Beyond T2 with three-electron density matrices: phosphorane (PH₅) with P–H3 and P–H5 at 2.5 Å, (8e, 8o)

The model geometry is D3h, with these bond lengths in Å: P–H1, P–H2, P–H4 1.43; P–H3, P–H5 1.49. From there P–H3 and P–H5 are set to 2.5 Å, the pieces moving rigidly. H is the Coulomb Hamiltonian of 8 electrons in the 8 natural orbitals of a ¹A₁ CASSCF/cc-pVDZ solution, with 6 inner orbitals (4 a₁, 1 b₁, 1 b₂) kept full. This finite model is defined by its integrals in double precision, and its lower bounds say nothing about the continuum.

Orbitals (C2v labels; main atomic weights):
1 (b₁): σ(P–H2, P–H4); H2/H4 1s 50%, P 3p 48%
2 (a₁): σ(P–H1); H1 1s 44%, P 3p 38%
3 (b₂): σ(P–H3, P–H5); P 3p 73%, H3/H5 1s 27%
4 (a₁): nonbonding; H3/H5 1s 92%
5 (b₂): σ*(P–H3, P–H5); H3/H5 1s 73%, P 3p 26%
6 (a₁): σ*(P–H); P 3s 26%, H2/H4 1s 22%, H1 1s 16%, non-valence 29%
7 (a₁): σ*(P–H1); H1 1s 36%, P 3p 36%, non-valence 23%
8 (b₁): σ*(P–H2, P–H4); P 3p 49%, H2/H4 1s 47%

The determinant Φ with occupations |22220000⟩ lies at −343.3245 hartree. E is H's lowest singlet eigenvalue, in millihartree (mEh) from there, and −E will be called the correlation energy. How much of the gap that the two-electron conditions leave do the four three-electron conditions close, and which of them matter?

Energy bounds are rounded outwards (lower ones down, upper ones up). The gaps and percentages that follow come from the printed numbers, except the last sentence's shares, which are rounded to add up to 100%.

⟨H⟩ is linear in the one- and two-electron density matrices (the moments), so its minimum under conditions that every state obeys is a lower bound, here certified in interval arithmetic. The minimizing moments are called the optimum. With annihilators a, occupations n = a†a and their total N, ⟨B†B⟩ ≥ 0 for any linear combination B of monomials aa (D), a†a† (Q) or a†a (G). For aaa (T1) or a†aa (T2), the three-electron terms cancel in ⟨B†B + BB†⟩ ≥ 0. The moments are spin-invariant, and obey the sum rules ⟨X(N − 8)⟩ = ⟨XS_z⟩ = 0 for X = 1 or a†a.

Full CI (492 ¹A₁ functions) gives a state Ψ with the leading weights |22220000⟩ 0.751, |22202000⟩ 0.180, |22111100⟩ 0.039, |22020200⟩ 0.0050, |20220020⟩ 0.0033, |20220110⟩ 0.0032. Ψ proves E ≤ −133.3208 and is numerically exact, so a lower bound's gap to that is its own slack. With two-electron moments alone:
conditions | E ≥ | gap | gap over −E | seconds
DQG | −145.98 | 12.6592 | 9.5% | 0.3
DQG+T1 | −136.46 | 3.1392 | 2.4% | 0.8
DQG+T1+T2 | −133.578 | 0.2572 | 0.19% | 3.0

T1 and T2 each ask only that a sum of two squares be positive. With three-electron moments as further unknowns, each square can be held positive alone: ⟨B†B⟩ ≥ 0 for B of type aaa (D3) and a†a†a† (Q3), which add up to T1, and a†aa (E3) and a†a†a (F3), which add up to T2. The sum rules, now also with X = a†a†aa, tie the 56 electron triples to the 28 pairs. The unknowns grow from 352 to 4,488, and the new conditions are matrices of these sizes, by spatial symmetry.
operators | a₁ | a₂ | b₁ | b₂
D3, Q3, spin 1/2 | 52 | 32 | 42 | 42
D3, Q3, spin 3/2 | 12 | 16 | 14 | 14
E3, F3, spin 1/2 | 160 | 96 | 128 | 128
E3, F3, spin 3/2 | 64 | 48 | 56 | 56

Each line below adds some of them to DQG+T1+T2. An eigenvalue is the least value of a condition's mean square over B with coefficients of norm 1, and the last column has those below −10⁻⁵ of the conditions left out, at the optimum found. That optimum is uncertified. Its three-electron moments do not enter ⟨H⟩ and need not be unique, so one violated inequality can sometimes be mended at no cost, even where the whole condition cannot.
added | E ≥ | gap over −E | share of the DQG+T1+T2 gap closed | seconds | eigenvalues
D3 and Q3 | −133.577 | 0.19% | 0.4% | 102 | E3 −0.0039, F3 −0.0037
E3 | −133.5076 | 0.14% | 27% | 87 | D3 −0.00001, Q3 −0.0012, F3 −0.0016
F3 | −133.4564 | 0.10% | 47% | 81 | D3 −0.00093, Q3 −0.00003, E3 −0.00093
E3 and F3 | −133.3707 | 0.037% | 81% | 91 | D3 −0.00001, Q3 −0.00002
all four | −133.3686 | 0.036% | 81% | 103 | –

With D3 and Q3, the optimum violates E3, for example on orbitals 2 [σ(P–H1)], 4 [nonbonding], 6 [σ*(P–H)] and 8 [σ*(P–H2, P–H4)]. Take B₁ = a†₂↓a₈↑a₆↑ and B₂ = a†₄↓a₈↑a₄↑.
rounded mean of | Ψ | optimum
B₁†B₁ = (1−n₂↓)n₆↑n₈↑ = n₆↑n₈↑ − n₂↓n₆↑n₈↑ | 0.00005 | 0.00017
B₂†B₂ = n₄↑(1−n₄↓)n₈↑ | 0.00014 | 0.00002
B₁†B₂ = −n₈↑a†₄↓a†₆↑a₄↑a₂↓ | −0.00001 | 0.00048
In the last column the cross term's size exceeds the Cauchy–Schwarz limit √(0.00017×0.00002) = 0.00006. For B = B₁ − B₂, ⟨B†B⟩ = 0.00017 + 0.00002 − 2×0.00048 = −0.00077, against 0.00021 in Ψ. T2 lets this pass, because the optimum's ⟨BB†⟩ is about 0.98, which makes up for it. Imposing this 2×2 block alone gains next to nothing.

With E3, the optimum violates F3, for example on orbitals 1 [σ(P–H2, P–H4)], 2 [σ(P–H1)], 3 [σ(P–H3, P–H5)] and 4 [nonbonding]. Take B₁ = a†₁↑a†₃↑a₄↓ and B₂ = a†₁↑a†₂↑a₃↓.
rounded mean of | Ψ | optimum
B₁†B₁ = (1−n₁↑)(1−n₃↑)n₄↓ = n₄↓ − n₁↑n₄↓ − n₃↑n₄↓ + n₁↑n₃↑n₄↓ | 0.00020 | 0.00019
B₂†B₂ = (1−n₁↑)(1−n₂↑)n₃↓ | 0.00008 | 0.00001
B₁†B₂ = −(1−n₁↑)a†₂↑a†₄↓a₃↓a₃↑ | 0.00000 | 0.00017
In the last column the cross term's size exceeds the Cauchy–Schwarz limit √(0.00019×0.00001) = 0.00004. For B = B₁ − B₂, ⟨B†B⟩ = 0.00019 + 0.00001 − 2×0.00017 = −0.00014, against 0.00028 in Ψ. T2 lets this pass, because the optimum's ⟨BB†⟩ is about 0.22, which makes up for it. Imposing this 2×2 block alone gains next to nothing.

With F3, the optimum violates E3, for example on orbitals 7 [σ*(P–H1)] and 8 [σ*(P–H2, P–H4)]. For B = a†₈↓a₈↑a₇↑, B†B = n₇↑n₈↑(1−n₈↓) = n₇↑n₈↑ − n₇↑n₈↑n₈↓ has the mean 0.00001 in Ψ, but −0.00012 in that optimum. T2 lets this pass, because the optimum's ⟨BB†⟩ is about 0.0010, which makes up for it. Imposing this inequality alone gives E ≥ −133.4558, closing 0.4% of the gap of that rung.

The optima can be compared with Ψ. In this selection, n with no arrow counts both spins, and S is an orbital's spin.
rounded mean of | Ψ | all four | DQG+T1+T2 | DQG
n₁ | 1.989 | 1.989 | 1.989 | 1.980
n₂ | 1.976 | 1.975 | 1.975 | 1.971
n₃ | 1.937 | 1.937 | 1.936 | 1.928
n₄ | 1.588 | 1.588 | 1.588 | 1.607
n₅ | 0.418 | 0.418 | 0.419 | 0.397
n₆ | 0.064 | 0.065 | 0.065 | 0.072
n₇ | 0.017 | 0.017 | 0.018 | 0.023
n₈ | 0.010 | 0.010 | 0.011 | 0.021
a†₅↑a†₅↓a₄↓a₄↑ | −0.376 | −0.376 | −0.377 | −0.366
a†₆↑a†₆↓a₃↓a₃↑ | −0.081 | −0.081 | −0.081 | −0.100
a†₇↑a†₇↓a₂↓a₂↑ | −0.066 | −0.066 | −0.066 | −0.068
S₃·S₄ | −0.022 | −0.022 | −0.022 | −0.023
S₅·S₆ | −0.022 | −0.022 | −0.022 | −0.024

So −133.3686 ≤ E ≤ −133.3208. The three-electron conditions divide the gap by about 0.2572/0.0478 = 5.4, for 34 times the run time. What is left is the sum of the certificate's squares in Ψ. In the one found, before rounding, E3 holds 49%, F3 holds 47% and the others 4%.